Raising a lower bound one Pauli string at a time: one N–O σ bond and two lone pairs of methoxyamine with its C–O–N–H7 dihedral at 30°

Methoxyamine (CH₅NO, SMILES CON), turned about its O–N bond so that the dihedral C–O–N–H7 is 30° (from 123°). Bond lengths in Å: O–N 1.43. We keep 6 electrons in 4 delocalized RHF/cc-pVDZ orbitals, named by their main parts, and freeze the other 20. Filled in the mean field: 1 = σ(O–N) + sp(O), 2 = σ(O–N) − sp(O), 3 = p(O). Empty: 4 = σ*(O–N).

With 3 up and 3 down electrons there are 16 determinants, which fit in 4 qubits. Qubits 1 and 2 say which orbital has no up electron, as 00, 10, 01 or 11 for orbitals 1 to 4, and qubits 3 and 4 say which has no down electron. In Pauli strings, with rounded coefficients in millihartree and without its constant or any very small terms, H is defined as the average of this sum and its image under the exchange of qubits 1 ↔ 3 and 2 ↔ 4:
82 X1 + 487 Z1 + 83 X2 + 615 Z2 − 57 X1X2 + 83 X1Z2 + 56 Y1Y2 − 84 Z1X2 − 130 Z1Z2 + 39 X1X3 + 23 X1Z3 + 29 Z1Z3 + 19 X1X4 + 20 X1Z4 + 26 Z1X4 + 56 X2X4 + 12 X2Z4 + 16 Z2Z4 − 11 X1X2X3 − 44 X1X2Z3 + 53 X1Z2X3 + 23 X1Z2Z3 + 15 Y1Y2X3 + 44 Y1Y2Z3 − 53 Z1X2X3 − 27 Z1X2Z3 − 46 Z1Z2X3 − 24 Z1Z2Z3 − 22 X1X2X4 − 7 X1X2Z4 + 53 X1Z2X4 + 20 X1Z2Z4 + 56 Y1Y2X4 + 7 Y1Y2Z4 − 14 Z1X2X4 − 10 Z1X2Z4 − 45 Z1Z2X4 + 41 X1X2X3X4 − 16 X1X2X3Z4 − 40 Y1Y2X3X4 + 57 X1X2Z3X4 + 6 X1X2Z3Z4 + 40 X1Z2X3Z4 + 10 Y1Y2X3Z4 − 19 X1Z2Z3X4 − 46 X1Z2Z3Z4 + 42 Y1Y2Y3Y4 − 22 Y1Y2Z3X4 − 6 Y1Y2Z3Z4 + 57 Z1X2Z3X4 + 46 Z1X2Z3Z4 + 35 Z1Z2Z3Z4

E₀ is the lowest eigenvalue of this H. Its energy is linear in the moments, the expectation values of Pauli strings. As H is real, we can take the state to be real, so that strings with an odd number of Y's have moment zero. We also average the state over the exchange, so that a string and its image have the same moment. Minimizing ⟨H⟩ over all values of the moments that meet a chosen set of necessary conditions is a semidefinite program, and gives a lower bound (the moment or sum-of-squares hierarchy, or bootstrap).

The conditions that we impose are:
- Box bounds: every moment is within ±1.
- The square O†O has ⟨O†O⟩ ≥ 0 for every real combination O of the operators in a chosen basis, so that their moment matrix ⟨A†B⟩ is positive semidefinite. The basis can hold 1 and any string, times i if it has an odd number of Y's. Products follow from X² = Y² = Z² = 1, XY = iZ, YZ = iX and ZX = iY. A moment enters the program when it first appears in H or in a condition, so a larger basis can bring new unknowns. So we test a candidate on the known part of its matrix, leaving out the operators whose products with it are new moments.

This H is small enough to diagonalize, so we do that first. To make a trial state, we take the main kets of the exact lowest state, and optimize and round their amplitudes. This trial state, which we don't normalize, gives an upper bound. Its kets give the qubits in order, with Z = 1 on 0 and Z = −1 on 1.
ψ = 500|1111⟩ − 46|1010⟩ − 27|0000⟩ + 25|1000⟩ + 25|0010⟩ − 8|0101⟩ + 4|1110⟩ + 4|1011⟩
Its energy is U ≈ −1154.453, and its correlation energy, counted from its first ket, is 26. By the gap we mean U minus the lower bound, and by a gain or loss a rise or fall of the lower bound. We also use E₀ to judge our progress and decide when to stop.

We start with these operators in the basis:
Basis: 1, X1, Z1, X2, Z2, X3, Z3, X4, Z4
The bound is then −2501.

At each step we look for single operators or small groups that would rule out the current minimizer, and shortlist them, mainly by cheap estimates that use ψ. We try each candidate by solving again, and keep the one that raises the bound most per operator. Those that we show or work through are picked afterwards: the winner, and a sample that favours large gains and violations. Choices are made before rounding, and ties or very near ties are broken arbitrarily. Gains, losses and computed bounds follow from the rounded gaps, so a very small gain or loss shows as zero. Moments, matrix entries, weights and other diagnostics are each rounded from unrounded values, so they can disagree in the last digits, or show as zero when small. Numbers are computed in floating point unless they are called proved. Proved bounds are rounded outwards, and the windows between them come from the printed numbers, as do percentages. By the minimizer we mean the optimal moments, taken near their analytic centre if they aren't unique.

The dual solution is a certificate: it writes ⟨H⟩ as the bound plus nonnegative terms, such as weighted squares. A term's slack is its value in ψ, so the slacks add up to the gap and show where the bound, or ψ, falls short. In a tight certificate, an operator's square can therefore have a large weight only if the operator nearly annihilates ψ. A certificate's split into squares isn't unique, so squares that we quote in different places can come from different splits. In tables, O combines the new operators, and perhaps some already in the basis, so that its square has a negative average at the minimizer.

Step 1. The gap is 1347. We try 51 candidates, and show 6.
Terms with most slack, taking at most one from each block: the square of X2 + X4 − 0.61 X1 − 0.61 X3 + … with weight 31 has 83; 35(1 + ⟨Z1Z2Z3Z4⟩) has 70; 56(1 + ⟨Y1Y2⟩) has 56.
The off-diagonal moments that lower the minimizer's energy most, relative to ψ, are ⟨Y1Y2⟩ = −1 (0.00 in ψ; coefficient 56 in ⟨H⟩, counting every term with this moment), ⟨X1Z2X3⟩ = −1 (0.05 in ψ; coefficient 53 in ⟨H⟩) and ⟨X1X2⟩ = 0.94 (0.00 in ψ; coefficient −57 in ⟨H⟩).
add | O | ⟨O†O⟩ | in ψ | gain
X1Z2 | X1 + X4 + X1Z2 | −3.0 | 1.1 | 254
X1Z3 | X2 + X4 − X1Z3 | −2.9 | 2.6 | 211
X1Z3, X1Z2Z3, Z1X2Z3X4 | X4 − X1Z2Z3 − 0.8 X1Z3 − 0.8 Z1X2Z3X4 | −5.1 | 1.6 | 466
Z1Z3 | Z1 − Z4 + Z1Z3 | −3.0 | 1.0 | 93
Z1Z2Z3 | Z1 − Z4 − Z1Z2Z3 | −3.0 | 1.1 | 194
Z1X3Z4 | X2 + X3 − Z1X3Z4 | −3.0 | 1.0 | 197
We keep X1Z2. To see why X1Z2 and X1 go together, note that X1Z2|1111⟩ = −X1|1111⟩. So this ket of ψ is annihilated by X1Z2 + X1. Its square averages to 0.065 in ψ, against 1.0 for X1Z2 alone. The new certificate has X1Z2 in the square of X1Z2 + 0.82 Z1 + 0.82 X1 + 0.16 X4 + …, with weight 161, and its cross terms with X1Z2 supply all of the coefficient 53 of ⟨X1Z2X4⟩ in ⟨H⟩.

Step 2. The gap is 1093. We try 50 candidates, and show 9.
The minimizer has ⟨Z1Z2Z3⟩ = 1 (−0.98 in ψ), ⟨Z1⟩ = −0.99 and ⟨Z1Z4⟩ = 1.00. For O = Z1 − Z4 + Z1Z3,
⟨O†O⟩ = 3 − 2⟨Z1Z4⟩ + 2⟨Z1⟩ − 2⟨Z1Z2Z3⟩ = 3.00 − 2.00 − 1.98 − 2.00 = −2.98, against 1.0 in ψ.
Adding Z1Z3 would constrain ⟨Z1Z2Z3⟩ and ⟨Z1X2Z3⟩, whose box-bound terms have slack 47 + 27 = 74. It gains 82.
Other candidates:
add | O | ⟨O†O⟩ | in ψ | gain
Z1Z2Z3 | Z1 − Z4 − Z1Z2Z3 | −3.0 | 1.1 | 172
Z1X2X4 | X3 + X1Z2 + Z1X2X4 | −2.7 | 2.7 | 192
iZ1Y2X4, iY1Z2Z3X4, iZ1Y2X3Z4 | X1 − iY1Z2Z3X4 + 0.8 iZ1Y2X4 + 0.8 iZ1Y2X3Z4 | −5.1 | 2.9 | 243
Z2Z3X4 | X1 + X1Z2 − Z2Z3X4 | −3.0 | 1.1 | 182
iY1X2Z3X4 | Z2 + iY1X2Z3X4 − 0.6 X1 + 0.6 | −1.7 | 1.2 | 121
Y1Y2X3X4 | X3 + X1Z2 + Y1Y2X3X4 | −2.7 | 2.7 | 125
Z1X2X3X4 | X3 + X1Z2 − Z1X2X3X4 | −2.7 | 2.5 | 199
iZ1Y2Z3X4 | iZ1Y2Z3X4 − 0.6 X1 − 0.6 X2 + 0.6 Z2 | −1.5 | 1.7 | 99
We keep Z1X2X3X4.

Step 3. The gap is 894. We try 50 candidates, and show 9.
(a) The minimizer has ⟨X1Z2Z3X4⟩ = 1 (0.00 in ψ; coefficient −19 in ⟨H⟩), ⟨Z2⟩ = −0.98 and ⟨Z1X2X3⟩ = 0.29. For O = X1 + 0.8 X1Z2 − 0.8 Z2Z3X4,
⟨O†O⟩ = 2.28 + 1.6⟨Z2⟩ − 1.6⟨X1Z2Z3X4⟩ − 1.28⟨Z1X2X3⟩ = 2.28 − 1.57 − 1.60 − 0.37 = −1.26, against 0.73 in ψ.
Adding Z2Z3X4 would bring in the new moment ⟨Z1Y2Y3⟩, and constrain ⟨Z1X2Z3Z4⟩, ⟨X1Z2Z3X4⟩ and ⟨Z1X2Z4⟩, whose box-bound terms have slack 45 + 19 + 10 = 74. It gains 108.
(b) The minimizer has ⟨Z1Z2Z3Z4⟩ = −1 (0.99 in ψ) and ⟨Z1Z4⟩ = 0.98. For O = Z2 − Z3 + Z1Z3Z4,
⟨O†O⟩ = 3 − 4⟨Z1Z4⟩ + 2⟨Z1Z2Z3Z4⟩ = 3.00 − 3.92 − 2.00 = −2.92, against 1.1 in ψ.
Adding Z1Z3Z4 would constrain ⟨Z1Z2Z3Z4⟩, ⟨Y1Y2X4⟩, ⟨Z1Z2Z3⟩ and ⟨Z1X2Z3Z4⟩, whose box-bound terms have slack 70 + 50 + 47 + 45 = 212. It gains 217.
Gains from other candidates: iY1, Z1Y3Y4 and Z1Z3Z4 → 466; iY1Z3 → 53; Z1Z3 → 79; Y3Y4 → 195; Z3Z4 → 209; Z1X2X4 → 117; X1Z2Y3Y4 → 53.
We keep Z1Z3Z4. Note that Z1Z3Z4|1111⟩ = Z3|1111⟩. So this ket of ψ is annihilated by Z1Z3Z4 − Z3. Its square averages to 0.044 in ψ, against 1.0 for Z1Z3Z4 alone. The new certificate has Z1Z3Z4 in the square of Z3 − 0.82 Z1Z3Z4 + 0.36 Z1X2X3X4 − 0.3 X2 + …, with weight 94, and its cross terms with Z1Z3Z4 supply all of the coefficient 46 of ⟨Z1X2Z3Z4⟩ in ⟨H⟩.

Step 4. The gap is 677. We try 50 candidates, and show 9.
Off the diagonal, the energy is lowered most by ⟨Y1Y2⟩ = −1 (0.00 in ψ; coefficient 56 in ⟨H⟩), ⟨Z1X2Z3X4⟩ = −1 (−0.18 in ψ; coefficient 57 in ⟨H⟩), ⟨Z1Z2X3⟩ = 1 (0.00 in ψ; coefficient −46 in ⟨H⟩) and ⟨X1Z2Z3Z4⟩ = 1 (0.00 in ψ; coefficient −46 in ⟨H⟩).
The minimizer has ⟨Y1Y2X3Z4⟩ = −1 (0.00 in ψ; coefficient 10 in ⟨H⟩), ⟨Y1Y2X3⟩ = −1 (0.00 in ψ; coefficient 15 in ⟨H⟩) and ⟨Z2⟩ = −0.98. For O = Z2 + X1Y3Y4 + 1,
⟨O†O⟩ = 3 + 2⟨Y1Y2X3Z4⟩ + 2⟨Z2⟩ + 2⟨Y1Y2X3⟩ = 3.00 − 2.00 − 1.96 − 2.00 = −2.96, against 1.1 in ψ.
Adding X1Y3Y4 would constrain ⟨Y1Y2⟩, ⟨Y1Y2X3⟩, ⟨Y1Y2X3Z4⟩ and ⟨Y1Y2Z4⟩, whose box-bound terms have slack 56 + 15 + 10 + 7 = 88. It gains 56.
Other candidates:
add | O | ⟨O†O⟩ | in ψ | gain
Z1X2 | Z1X2 − 0.9 Z1Z3Z4 + 0.6 X1Z2 − 0.7 | −2.0 | 1.4 | 146
Y3Y4 | Z2 + Y3Y4 + 1 | −3.0 | 1.1 | 137
Y1Y2Z3 | Z3 + Y1Y2Z3 + 1 | −2.9 | 1.0 | 148
iZ1Z2Y3 | Z3 − 0.8 iZ1Z2Y3 − 0.7 Z1Z3Z4 | −0.92 | 0.74 | 53
Z2Z3Z4 | X1 + X1Z2 − Z2Z3Z4 | −3.0 | 1.0 | 93
X1Z2Z3Z4 | Z2 − X1Z2Z3Z4 + 1 | −3.0 | 1.0 | 129
Y1Y2Z3X4 | Y1Y2Z3X4 + 0.9 X4 + 0.9 X1Z2 | −2.0 | 2.3 | 99
Z1X2Z3Z4 | Z1X2Z3Z4 + 0.9 X2 − 0.9 Z1X2X3X4 | −2.0 | 0.86 | 182
We keep Z1X2Z3Z4. Note that Z1X2Z3Z4|1111⟩ = −X2|1111⟩. So this ket of ψ is annihilated by Z1X2Z3Z4 + X2. Its square averages to 0.045 in ψ, against 1.0 for Z1X2Z3Z4 alone. The new certificate has Z1X2Z3Z4 in the square of X2 + 0.93 Z1X2Z3Z4 + 0.53 X4 − 0.47 Z1X2X3X4 + …, with weight 64, and its cross terms with Z1X2Z3Z4 supply all of the coefficient 56 of ⟨Y1Y2⟩ in ⟨H⟩.

Step 5. The gap is 495. We try 50 candidates, and show 7.
Terms with most slack: the square of X1Z2 − 0.94 Z1X2X3X4 + 0.94 Z1X2Z3Z4 + 0.88 X4 + … with weight 33 has 49; 57(1 + ⟨Z1X2Z3X4⟩) has 47; 46(1 − ⟨Z1Z2X3⟩) has 46.
Off the diagonal, the energy is lowered most by ⟨Z1X2Z3X4⟩ = −1 (−0.18 in ψ; coefficient 57 in ⟨H⟩), ⟨X1Z2X3⟩ = −0.82 (0.05 in ψ; coefficient 53 in ⟨H⟩) and ⟨Z1Z2X3⟩ = 1 (0.00 in ψ; coefficient −46 in ⟨H⟩).
The minimizer has ⟨Y1Y2Z3X4⟩ = 1 (0.10 in ψ; coefficient −22 in ⟨H⟩), ⟨Y1Y2Y3Y4⟩ = −1 (−0.10 in ψ; coefficient 42 in ⟨H⟩) and ⟨X1Z2⟩ = 0.13. For O = iY1Y2Y3X4 + 0.7 X3 − 0.7 Z4,
⟨O†O⟩ = 1.98 − 1.4⟨Y1Y2Z3X4⟩ + 1.4⟨Y1Y2Y3Y4⟩ − 0.98⟨X1Z2⟩ = 1.98 − 1.40 − 1.40 − 0.13 = −0.95, against 1.7 in ψ.
Adding iY1Y2Y3X4 would bring in 5 new moments, and constrain ⟨Y1Y2Y3Y4⟩ and ⟨Y1Y2Z3X4⟩, whose box-bound terms have slack 38 + 20 = 58. It gains 50.
Other candidates:
add | O | ⟨O†O⟩ | in ψ | gain
Z3Z4 | X1 + X1Z2 − Z3Z4 | −3.0 | 1.0 | 115
Z1Z2X3 | Z4 − Z1Z2X3 + 1 | −3.0 | 1.0 | 101
X1X3X4 | Z2 − X1X3X4 + 1 | −3.0 | 1.1 | 64
X1Z2X3X4 | Z2 − X1Z2X3X4 + 1 | −3.0 | 1.1 | 59
X1Z2Z3Z4 | Z2 − X1Z2Z3Z4 + 1 | −3.0 | 1.0 | 128
iY1X2Y3Y4 | iY1X2Y3Y4 − 0.8 Z1Z3Z4 + 0.8 Z1X2X3X4 | −1.6 | 2.0 | 111
We keep X1Z2Z3Z4. Note that X1Z2Z3Z4|1111⟩ = X1Z2|1111⟩. So this ket of ψ is annihilated by X1Z2Z3Z4 − X1Z2. Its square averages to 0.044 in ψ, against 1.0 for X1Z2Z3Z4 alone. The new certificate has X1Z2Z3Z4 in the square of X1Z2Z3Z4 − 0.93 X1Z2 − 0.59 Z2 − 0.59 + …, with weight 39, and its cross terms with X1Z2Z3Z4 supply all of the coefficient −46 of ⟨Z1Z2X3⟩ in ⟨H⟩.

Step 6. The gap is 367. We try 50 candidates, and show 9.
Terms with most slack: the square of Z1X2X3X4 − 0.89 X2 − 0.82 Z1X2Z3Z4 − 0.76 X4 + … with weight 38 has 48; 57(1 + ⟨Z1X2Z3X4⟩) has 47; 44(1 + ⟨Y1Y2Z3⟩) has 44.
Off the diagonal, the energy is lowered most by ⟨Z1X2Z3X4⟩ = −1 (−0.18 in ψ; coefficient 57 in ⟨H⟩), ⟨Y1Y2Z3⟩ = −1 (0.00 in ψ; coefficient 44 in ⟨H⟩) and ⟨X1Z2X3Z4⟩ = −1 (−0.02 in ψ; coefficient 40 in ⟨H⟩).
The minimizer has ⟨X1X2X3⟩ = 1 (0.00 in ψ; coefficient −11 in ⟨H⟩), ⟨X1X2X3Z4⟩ = 1 (0.00 in ψ; coefficient −16 in ⟨H⟩) and ⟨Z2⟩ = −0.98. For O = X1 + X1Z2 − X3X4,
⟨O†O⟩ = 3 + 2⟨Z2⟩ − 2⟨X1X2X3⟩ − 2⟨X1X2X3Z4⟩ = 3.00 − 1.96 − 2.00 − 2.00 = −2.96, against 1.1 in ψ.
Adding X3X4 would constrain ⟨Y1Y2Z3⟩, ⟨Y1Y2Z3X4⟩, ⟨X1X2X3Z4⟩, ⟨X1X2X3⟩ and 2 more, whose box-bound terms have slack 44 + 20 + 16 + 11 + 17 = 108. It gains 79.
Other candidates:
add | O | ⟨O†O⟩ | in ψ | gain
iY1Z2Z3 | X2 + iY1Z2Z3 − 0.6 X1 + 0.5 Z1X2Z3Z4 | −1.2 | 0.46 | 47
Z1X2Z3 | Z1X2Z3 + 0.7 X1Z2 + 0.6 X4 + 0.6 Z1X2Z3Z4 | −1.9 | 0.84 | 113
X1Z2Z4 | X1Z2Z4 − 0.8 X1 + 0.8 X3 | −1.5 | 0.68 | 98
iY1Y3Y4 | iY1Y3Y4 − 0.8 Z1X2X3X4 + 0.7 X1Z2Z3Z4 + 0.6 Z1Z3Z4 | −2.6 | 2.3 | 79
X2X3X4 | X2X3X4 + 0.6 X1 + 0.6 Z1Z3Z4 − 0.6 Z1X2Z3Z4 | −1.6 | 1.8 | 121
X2Z3X4 | Z1 + 0.8 X2Z3X4 − 0.6 Z2 | −0.61 | 0.54 | 58
iY1Z2Y3Y4 | X1Z2 − iY1Z2Y3Y4 + 0.6 X1 − 0.6 Z1 | −1.8 | 1.6 | 61
iZ1X2Y3Z4 | iZ1X2Y3Z4 + 0.9 X1Z2Z3Z4 − 0.7 X4 − 0.6 X1Z2 | −1.7 | 1.5 | 42
We keep X2X3X4. Note that X2X3X4|1111⟩ = −Z1X2X3X4|1111⟩. So this ket of ψ is annihilated by X2X3X4 + Z1X2X3X4. Its square averages to 0.022 in ψ, against 1.0 for X2X3X4 alone. The new certificate has X2X3X4 in the square of X2X3X4 + 0.89 X1Z2 + 0.67 Z1X2X3X4 − 0.59 Z1X2Z3Z4 + …, with weight 38, and its cross terms with X2X3X4 supply all of the coefficient 44 of ⟨Y1Y2Z3⟩ in ⟨H⟩.

Step 7. The gap is 245.5. We try 50 candidates, and show 6.
Off the diagonal, the energy is lowered most by ⟨Z1X2Z3X4⟩ = −1 (−0.18 in ψ; coefficient 57 in ⟨H⟩), ⟨X1Z2X3Z4⟩ = −1 (−0.02 in ψ; coefficient 40 in ⟨H⟩), ⟨X1Z2Z3X4⟩ = 1 (0.00 in ψ; coefficient −19 in ⟨H⟩) and ⟨Y1Y2X4⟩ = −0.43 (−0.10 in ψ; coefficient 56 in ⟨H⟩).
The minimizer has ⟨X1Z2Z3X4⟩ = 1 (0.00 in ψ; coefficient −19 in ⟨H⟩), ⟨Z2⟩ = −0.94, ⟨Z1X2X3⟩ = 0.15 and ⟨Y1Y2Y3Y4⟩ = −0.31. For O = iY4 − 0.7 X1Z2Z3Z4 + 0.7 Z1X2X3X4 − 0.6 X4,
⟨O†O⟩ = 2.34 − 2.8⟨X1Z2Z3X4⟩ + 1.2⟨Z2⟩ + 0.98⟨Y1Y2Y3Y4⟩ − 0.84⟨Z1X2X3⟩ = 2.34 − 2.80 − 1.13 − 0.30 − 0.13 = −2.02, against 1.1 in ψ.
Adding iY4 would constrain ⟨Z1X2Z3X4⟩ and ⟨X1Z2Z3X4⟩, whose box-bound terms have slack 47 + 19 = 66. It gains 79.0.
Other candidates:
add | O | ⟨O†O⟩ | in ψ | gain
Z3X4 | X1Z2 − 0.8 Z3X4 + 0.7 X1 | −1.0 | 0.78 | 33.5
X1Z2X3 | X1Z2X3 + 0.9 Z4 − 0.7 Z2 − 0.7 X4 | −2.2 | 1.5 | 59.6
Z1X2Z3 | Z1X2Z3 + 0.6 X4 + 0.6 X1Z2Z3Z4 + 0.6 Z1X2Z3Z4 | −1.5 | 0.70 | 66.6
iY1Y2Y4 | iY1Y2Y4 + 0.8 X1Z2Z3Z4 − 0.8 Z1X2X3X4 | −1.3 | 1.8 | 92.2
Z2Y3Y4 | X1 + X1Z2 + Z2Y3Y4 | −2.9 | 1.1 | 38.1
We keep iY1Y2Y4. The new certificate has iY1Y2Y4 in the square of iY1Y2Y4 + 0.8 X1Z2Z3Z4 − 0.75 X2X3X4 + 0.64 Z4 + …, with weight 36, and its cross terms with iY1Y2Y4 supply all of the coefficient 57 of ⟨Z1X2Z3X4⟩ in ⟨H⟩.

Step 8. The gap is 153.3. We try 50 candidates, and show 10.
Off the diagonal, the energy is lowered most by ⟨Z1X2⟩ = 0.33 (−0.01 in ψ; coefficient −84 in ⟨H⟩), ⟨X2X4⟩ = −0.60 (−0.18 in ψ; coefficient 56 in ⟨H⟩) and ⟨Z1X2Z3X4⟩ = −0.55 (−0.18 in ψ; coefficient 57 in ⟨H⟩).
add | O | ⟨O†O⟩ | in ψ | gain
iY3 | Z1X2Z3Z4 − 0.9 iY3 + 0.6 X3 + 0.5 X2 − 0.5 iY1Y2Y4 | −0.76 | 0.53 | 20.3
iY4 | iY4 − 0.7 X4 + 0.6 Z1X2X3X4 − 0.5 X1Z2Z3Z4 | −0.89 | 0.69 | 41.8
Y2Y3, iZ1X2Y3Z4 | X1Z2Z3Z4 + 0.9 Y2Y3 + 0.9 iZ1X2Y3Z4 | −2.3 | 1.0 | 40.5
iY2Z3 | iY2Z3 − X1Z2Z3Z4 − 0.7 Z1X2Z3Z4 + 0.6 X1Z2 | −1.8 | 0.29 | 26.4
X3X4 | X1 + X1Z2 − X3X4 | −2.9 | 1.1 | 46.6
Y3Y4 | X1 + X1Z2 + Y3Y4 | −2.9 | 1.1 | 49.4
X1X2Z4 | X1X2Z4 − 0.6 X3 − 0.6 Z4 − 1 | −1.7 | 1.5 | 18.3
Z2X3X4 | X1 + X1Z2 − Z2X3X4 | −2.9 | 1.1 | 51.0
X1Z2X3X4 | Z2 − X1Z2X3X4 + 1 | −2.9 | 1.1 | 35.3
iZ1X2Y3Z4 | X1Z2Z3Z4 + 0.7 iZ1X2Y3Z4 − 0.6 X1Z2 + 0.4 iY1Y2Y4 | −0.75 | 0.69 | 23.5
We keep Z2X3X4.

If a square averages to −v at the minimizer, forcing it up to zero should raise the bound by about kv²/2, where k is its stiffness. A new operator often gains more than that, since it allows other squares too. One extra solve gives the stiffness of every square: 1/k = gᵀ(∇²Φ)⁻¹g, where g is the gradient of that average with respect to the independent moments, and Φ = −μ Σ log det is the interior-point solver's barrier, summed over the blocks and scalar inequalities, at the central path's point with μ = gap/200. These estimates can be a poor guide, so we leave them out at steps where box bounds account for much of the gap.

Step 9. The gap is 102.3. We try 50 candidates, and show 12.
Terms with most slack: the square of X1Z2 + 0.9 X1 − 0.62 Z1X2X3X4 − 0.46 Z3 + … with weight 80 has 37; 10(1 + ⟨Y1Y2X3Z4⟩) has 10.
(a) The minimizer has ⟨X1Z2Z3X4⟩ = 0.70 (0.00 in ψ; coefficient −19 in ⟨H⟩), ⟨Z2⟩ = −0.96, ⟨Z1X2X3⟩ = 0.18 and ⟨Y1Y2Y3Y4⟩ = 0.05. For O = iY4 − 0.7 X4 + 0.6 Z1X2X3X4 − 0.5 X1Z2Z3Z4,
⟨O†O⟩ = 2.1 + 1.4⟨Z2⟩ − 2.2⟨X1Z2Z3X4⟩ − 0.84⟨Z1X2X3⟩ + 0.6⟨Y1Y2Y3Y4⟩ = 2.10 − 1.34 − 1.54 − 0.15 + 0.03 = −0.90, against 0.69 in ψ.
Adding iY4 would give the enlarged matrix the lowest eigenvalue −0.70, whose eigenvector's square has stiffness 98, which suggests a gain of 24. It gains 41.2.
(b) The minimizer has ⟨Z1X2Z3X4⟩ = −0.55 (−0.18 in ψ; coefficient 57 in ⟨H⟩). For O = X1Z2 + 0.9 X1 + 0.5 Y1Y2Z3X4,
⟨O†O⟩ = 2.06 + 1.8⟨Z2⟩ + ⟨Z1X2Z3X4⟩ = 2.06 − 1.73 − 0.55 = −0.22, against 0.14 in ψ.
Adding Y1Y2Z3X4 would bring in the new moments ⟨Y1X2Y3⟩ and ⟨Y1Z2Y3⟩, and give eigenvalue −0.38 and stiffness 600, so we expect 43. It gains 25.8.
Gains from other candidates: iY4 and Y1Y2X3X4 → 67.4; X2Z3 → 18.7; X3X4 → 31.0; Y3Y4 → 25.4; Z3X4 → 27.8; Z1X2Z3 → 32.2; Y1Y2X4 → 37.3; Z2Z3X4 → 35.5; iX1Y2Z3X4 → 18.6; iZ1X2X3Y4 → 28.9.
We keep iY4. The new certificate has iY4 in the square of X4 − 0.97 iY4 + 0.36 X1Z2 + 0.33 Z1 + …, with weight 87.

Step 10. The gap is 61.1. We try 50 candidates, and show 10.
(a) The minimizer has ⟨Y1Y2X3Z4⟩ = −1 (0.00 in ψ; coefficient 10 in ⟨H⟩), ⟨Y1Y2X3⟩ = −0.43 (0.00 in ψ; coefficient 15 in ⟨H⟩) and ⟨Z2⟩ = −0.92. For O = Z4 + 0.8 Y1Y2X3 + 0.8,
⟨O†O⟩ = 2.28 + 1.6⟨Y1Y2X3Z4⟩ + 1.6⟨Z2⟩ + 1.28⟨Y1Y2X3⟩ = 2.28 − 1.60 − 1.47 − 0.55 = −1.34, against 0.73 in ψ.
Adding Y1Y2X3 would bring in the new moment ⟨X1Y2Y3Z4⟩, and give eigenvalue −0.66 and stiffness 120, so we expect 26. It gains 16.8.
(b) The minimizer has ⟨Z1X2Z3X4⟩ = −0.34. For O = Y1Y2X3X4 − 0.8 iY4 − 0.8 Z1X2Z3Z4,
⟨O†O⟩ = 2.28 + 3.2⟨Y1Y2X3Z4⟩ + 1.28⟨Z1X2Z3X4⟩ = 2.28 − 3.20 − 0.44 = −1.36, against 2.1 in ψ.
Adding Y1Y2X3X4 would give eigenvalue −1.0 and stiffness 110, so we expect 55. It gains 26.2.
Gains from other candidates: X3X4 → 17.5; iY3Z4 → 9.6; iZ1X2Y3 → 17.0; X1X2X4 → 15.2; Y1X2Y4 → 17.6; Y1Z2Y4 → 11.0; X1Z3Z4 → 21.7; iY1X2Z3X4 → 13.3.
We keep Y1Y2X3X4.

Step 11. The gap is 34.9. We try 51 candidates, and show 10.
(a) The minimizer has ⟨Z1X2X4⟩ = 0.434 (0.18 in ψ; coefficient −14 in ⟨H⟩) and ⟨Z2⟩ = −0.926. For O = Z2 − 0.4 iZ1Y2X4 + 0.9,
⟨O†O⟩ = 1.97 − 0.8⟨Z1X2X4⟩ + 1.8⟨Z2⟩ = 1.970 − 0.347 − 1.667 = −0.044, against 0.082 in ψ.
Adding iZ1Y2X4 would bring in the new moment ⟨Y1X2Z3Y4⟩, and give eigenvalue −0.12 and stiffness 570, so we expect 4.1. It gains 9.8.
(b) The minimizer has ⟨Y1Z2Y4⟩ = −0.24 (0.00 in ψ; coefficient 0 in ⟨H⟩), ⟨Z1Z2Z3⟩ = −0.89 and ⟨X1Z2Z3X4⟩ = 0.04. For O = X2 − iY1Y2Y4 + iX1Y2Z3X4 + Z1X2Z3Z4,
⟨O†O⟩ = 4 + 4⟨Y1Z2Y4⟩ − 4⟨X1Z2Z3X4⟩ + 4⟨Z1Z2Z3⟩ = 4.00 − 0.96 − 0.16 − 3.56 = −0.68, against 0.090 in ψ.
Adding iX1Y2Z3X4 would bring in the new moments ⟨Y1Z2Y3⟩, ⟨X1Y2Y3X4⟩ and ⟨X1Y2Z3Y4⟩, and give eigenvalue −0.31 and stiffness 170, so we expect 8.2. It gains 12.5.
Gains from other candidates: iY3, iY3Z4 and X1Z3Z4 → 27.8; iZ2Y3 → 7.9; X3Z4 → 20.4; X1X2X4 → 15.8; Y1Y2X4 → 19.6; Z1X3Z4 → 8.9; iY2X3X4 → 10.7; iY2Z3Z4 → 9.7.
We keep X3Z4. The new certificate has X3Z4 in the square of X3 + 0.94 X3Z4 − 0.75 Z3 + 0.29 X1 + …, with weight 64, and its cross terms with X3Z4 supply 34 of the coefficient 53 of ⟨X1Z2X3⟩ in ⟨H⟩.

Step 12. The gap is 14.46. We try 50 candidates, and show 6.
Terms with most slack: the square of X1 − 0.66 Z1 + 0.56 X1Z2 − 0.49 Z3 + … with weight 24 has 5.1.
Off the diagonal, the energy is lowered most by ⟨Z1X2Z3X4⟩ = −0.29 (−0.18 in ψ; coefficient 57 in ⟨H⟩), ⟨X1X3⟩ = −0.12 (−0.02 in ψ; coefficient 39 in ⟨H⟩) and ⟨Z1X2X3⟩ = 0.07 (0.00 in ψ; coefficient −53 in ⟨H⟩).
add | lowest eigenvector of the enlarged matrix | eigenvalue −v | eigenvector's square in ψ | k | kv²/2 | gain
Y3Y4 | 0.5 X1Z2Z3Z4 + 0.5 Y3Y4 + 0.5 X1 − 0.5 Z2X3X4 + … | −0.20 | 0.017 | 99 | 2.0 | 2.93
X1X2X4 | 0.5 X1X2X4 + 0.5 iY1Y2Y4 + 0.5 X1 + 0.4 X1Z2Z3Z4 + … | −0.20 | 0.022 | 160 | 3.2 | 4.87
X1X2Z4, iY1X2Z4 | 0.5 X1X2Z4 − 0.5 iY1X2Z4 − 0.4 X3 − 0.4 X3Z4 + … | −0.11 | 0.022 | 590 | 3.6 | 5.02
Y1X2Y4 | 0.5 iY1Y2Y4 − 0.5 Y1X2Y4 + 0.4 X1Z2Z3Z4 − 0.4 Z1 + … | −0.16 | 0.021 | 510 | 6.5 | 5.71
iY1X2Z3X4 | 0.5 iY1X2Z3X4 − 0.5 X1 − 0.5 iY1Y2Y4 − 0.4 X1Z2Z3Z4 + … | −0.22 | 0.020 | 180 | 4.4 | 6.06
Z1X2Z3X4 | 0.4 Z2 − 0.4 Z1 + 0.3 Z1X2Z3X4 + 0.5 + … | −0.078 | 0.013 | 1300 | 4.0 | 6.53
We keep Z1X2Z3X4.

Step 13. The gap is 7.93. We try 51 candidates, and show 10.
Terms with most slack: the square of X1 + 0.63 X1Z2 + 0.57 X3 − 0.5 Z3 + … with weight 37 has 4.3.
(a) The minimizer has ⟨Z1Y2Y3⟩ = −0.387 (0.00 in ψ; coefficient 0 in ⟨H⟩) and ⟨Z1Z2⟩ = 0.952. For O = Z1Z2X4 − 0.9 X4 + 0.4 X1Z2Z3Z4,
⟨O†O⟩ = 1.97 − 1.8⟨Z1Z2⟩ + 0.8⟨Z1Y2Y3⟩ = 1.970 − 1.714 − 0.310 = −0.054, against 0.21 in ψ.
Adding Z1Z2X4 would give eigenvalue −0.24 and stiffness 22, so we expect 0.63. It gains 2.76.
(b) The minimizer has ⟨X1X2X3Z4⟩ = 0.13 (0.00 in ψ; coefficient −16 in ⟨H⟩), ⟨Z2⟩ = −0.95 and ⟨X1X2X3⟩ = 0.01. For O = X1 + X1Z2 − X3X4 − Z2X3X4,
⟨O†O⟩ = 4 + 4⟨Z2⟩ − 4⟨X1X2X3⟩ − 4⟨X1X2X3Z4⟩ = 4.00 − 3.80 − 0.04 − 0.52 = −0.36, against 0.14 in ψ.
Adding X3X4 would give eigenvalue −0.20 and stiffness 180, so we expect 3.6. It gains 3.41.
Gains from other candidates: iY1Z3 → 0.48; Y2Y4 → 2.31; iZ1Y2X3 and iY2X3Z4 → 2.68; X1X2X4 → 3.35; iX1X2Y4 → 3.39; Y1Y2X4 → 3.05; iZ1Z2Y4 → 3.28; iZ2X3Y4 → 2.97.
We keep X3X4. The new certificate has X3X4 in the square of Z1X2X3X4 + 0.99 X2X3X4 − 0.74 X4 − 0.5 X3X4 + …, with weight 25.

Steps 14 to 18, showing only what we keep:
step | gap | add | O | ⟨O†O⟩ | in ψ | gain
14 | 4.52 | Z1Y2X3Y4 | Z1X2X3X4 + Z1Y2X3Y4 − 0.9 X3 − 0.8 X3Z4 | −0.35 | 0.058 | 2.73
15 | 1.793 | X1Z2X3Z4 | X2X3X4 + Z1X2X3X4 − 0.4 X1Z2Z3Z4 + 0.3 X1Z2 − 0.13 iY1Y2Y4 − 0.13 X1Z2X3Z4 | −0.0053 | 0.0038 | 0.882
16 | 0.911 | X1Z2Y3Y4 | Z2 − Z4 + Z1X2Z3Z4 + 0.94 X2 + 0.2 iY4 + 0.16 X1Z2Y3Y4 | −0.0053 | 0.0037 | 0.497
17 | 0.414 | iZ2Y4 | iY4 + iZ2Y4 − 0.8 X3X4 − 0.8 Z2X3X4 + 0.1 Z1X2Z3Z4 | −0.0045 | 0.0039 | 0.259
18 | 0.155 | iX1Y3 | iX1Y3 − X1Z2X3Z4 + 0.9 Z4 − 0.9 Z1Z3Z4 − 0.1 Z1X2Z3X4 | −0.041 | 0.010 | 0.115

With 18 operators added, the bound is −1154.493 and the gap is 0.040. We stop here, because little is left to gain in this way.

Putting every allowed operator into the basis would leave a gap of 0.009.

The sum-of-squares certificate for the conditions that we chose, rounded to rational numbers and verified in exact arithmetic, proves E₀ ≥ −1154.493. These are some of its main squares:
weight | operator | slack
84 | Z1 − 0.49 Z1Z3Z4 + 0.43 Z3 + 0.94 + … | 0.004
81 | X2X3X4 + 0.81 Z1X2X3X4 + 0.33 X1Z2 − 0.32 Z1X2Z3Z4 + … | 0.005
64 | Z2 + 0.55 X1Z2 + 0.49 Z4 + 1.82 + … | 0.003
41 | X3 + 0.99 X3Z4 − 0.68 Z4 − 0.46 + … | 0.003
35 | Z3 − 0.53 X4 + 0.38 Z4 + 1.05 + … | 0.015
30 | X1Z2 + 0.67 iZ2Y4 + 0.6 X1 − 0.44 + … | 0.008

With the trial state, we have proved −1154.493 ≤ E₀ ≤ −1154.452, a window of 0.041, or 0.16% of ψ's correlation energy. Our earlier diagonalization gave E₀ ≈ −1154.462, so the lower bound is off by 0.031 and the upper by 0.010.